Zero-energy scattering off a soft barrier

(a) In three dimensions H = −∇² + V (ħ²/2m = 1), with V = 6r − 6r² for r < 1 and V = 0 beyond. The regular zero-energy solution with ℓ = 0 has the radial part 1 − a/r outside. Enclose a.
(b) The regular zero-energy solution with ℓ = 1 has the radial part r(1 − a/r³) outside. The rest is as in (a).
(c) The regular zero-energy solution with ℓ = 2 has the radial part r²(1 − a/r⁵) outside. The rest is as in (a).

Bounds are rounded outwards (lower ones down, upper ones up). Gaps and percentages come from the rounded numbers as printed.

(a) Write that part as f. Then f + Kf = 1, where K takes each rⁿ in Vf to (n + 3 − rⁿ⁺²)/((n + 2)(n + 3)). K is positive for the product (f, g) = ∫Vfg r²dr, and a = (1, (1 + K)⁻¹1). The Born terms are mₖ = (1, Kᵏ1).

m₀ = (1, 1) = 3/2 − 6/5 = 3/10. As K ≥ 0, a ≤ 3/10 = 0.3.

K1 = 1/2 − r³/2 + 3r⁴/10, so m₁ = (1, K1) = 3/4 − 3/5 − 3/7 + 3/5 − 1/5 = 17/140. Schwinger's a ≥ 2(1, g) − (g, (1 + K)g) with constant g gives a ≥ m₀²/(m₀ + m₁) = (3/10)²/(59/140) = 63/295 > 0.213559.

m₂ = (K1, K1) = 3/8 − 3/10 − 3/7 + 3/5 − 1/5 + 3/20 − 3/10 + 39/200 − 27/650 = 227/4550. The same step on m₀ − a = (1, K(1 + K)⁻¹1) gives a ≤ m₀ − m₁²/(m₁ + m₂) = 3/10 − (17/140)²/(1559/9100) < 0.213933.

So 0.213559 ≤ a ≤ 0.213933, a gap of 0.17% of a itself. Numerically (uncertified) a ≈ 0.2139199. On the same scale the lower bound misses it by 0.17%, and the upper bounds 0.300000 and 0.213933 by 40% and 0.0061%. The partial sums of the Born series Σ(−1)ᵏmₖ are 0.300, 0.179 and 0.228.

(b) Write that part as rf. Then f + Kf = 1, where K takes each rⁿ in Vf to ((n + 5)/3 − rⁿ⁺²)/((n + 2)(n + 5)). K is positive for the product (f, g) = (1/3)∫Vfg r⁴dr, and a = (1, (1 + K)⁻¹1).

m₀ = (1, 1) = 1/3 − 2/7 = 1/21. As K ≥ 0, a ≤ 1/21 < 0.0476191.

K1 = 1/6 − r³/3 + 3r⁴/14, so m₁ = (1, K1) = 1/18 − 1/21 − 2/27 + 23/210 − 3/77 = 46/10395. Schwinger's a ≥ 2(1, g) − (g, (1 + K)g) with constant g gives a ≥ m₀²/(m₀ + m₁) = (1/21)²/(541/10395) = 165/3787 > 0.0435701.

m₂ = (K1, K1) = 1/108 − 1/126 − 2/81 + 23/630 − 1/77 + 1/54 − 32/819 + 37/1372 − 3/490 = 17651/39729690. The same step on m₀ − a = (1, K(1 + K)⁻¹1) gives a ≤ m₀ − m₁²/(m₁ + m₂) = 1/21 − (46/10395)²/(193463/39729690) < 0.0435976.

So 0.0435701 ≤ a ≤ 0.0435976, a gap of 0.063% of a itself. Numerically (uncertified) a ≈ 0.04359703. On the same scale the lower bound misses it by 0.062%, and the upper bounds 0.0476191 and 0.0435976 by 9.2% and 0.0013%. The partial sums of the Born series Σ(−1)ᵏmₖ are 0.0476, 0.0432 and 0.0436.

(c) Write that part as r²f. Then f + Kf = 1, where K takes each rⁿ in Vf to ((n + 7)/5 − rⁿ⁺²)/((n + 2)(n + 7)). K is positive for the product (f, g) = (1/5)∫Vfg r⁶dr, and a = (1, (1 + K)⁻¹1).

m₀ = (1, 1) = 3/20 − 2/15 = 1/60. As K ≥ 0, a ≤ 1/60 < 0.0166667.

K1 = 1/10 − r³/4 + r⁴/6, so m₁ = (1, K1) = 3/200 − 1/75 − 3/110 + 1/24 − 1/65 = 29/42900. Schwinger's a ≥ 2(1, g) − (g, (1 + K)g) with constant g gives a ≥ m₀²/(m₀ + m₁) = (1/60)²/(62/3575) = 143/8928 > 0.0160170.

m₂ = (K1, K1) = 3/2000 − 1/750 − 3/550 + 1/120 − 1/325 + 3/560 − 7/600 + 1/120 − 1/510 = 537/17017000. The same step on m₀ − a = (1, K(1 + K)⁻¹1) gives a ≤ m₀ − m₁²/(m₁ + m₂) = 1/60 − (29/42900)²/(36121/51051000) < 0.0160209.

So 0.0160170 ≤ a ≤ 0.0160209, a gap of 0.024% of a itself. Numerically (uncertified) a ≈ 0.01602077. On the same scale the lower bound misses it by 0.024%, and the upper bounds 0.0166667 and 0.0160209 by 4.0% and under 0.001%. The partial sums of the Born series Σ(−1)ᵏmₖ are 0.0167, 0.0160 and 0.0160.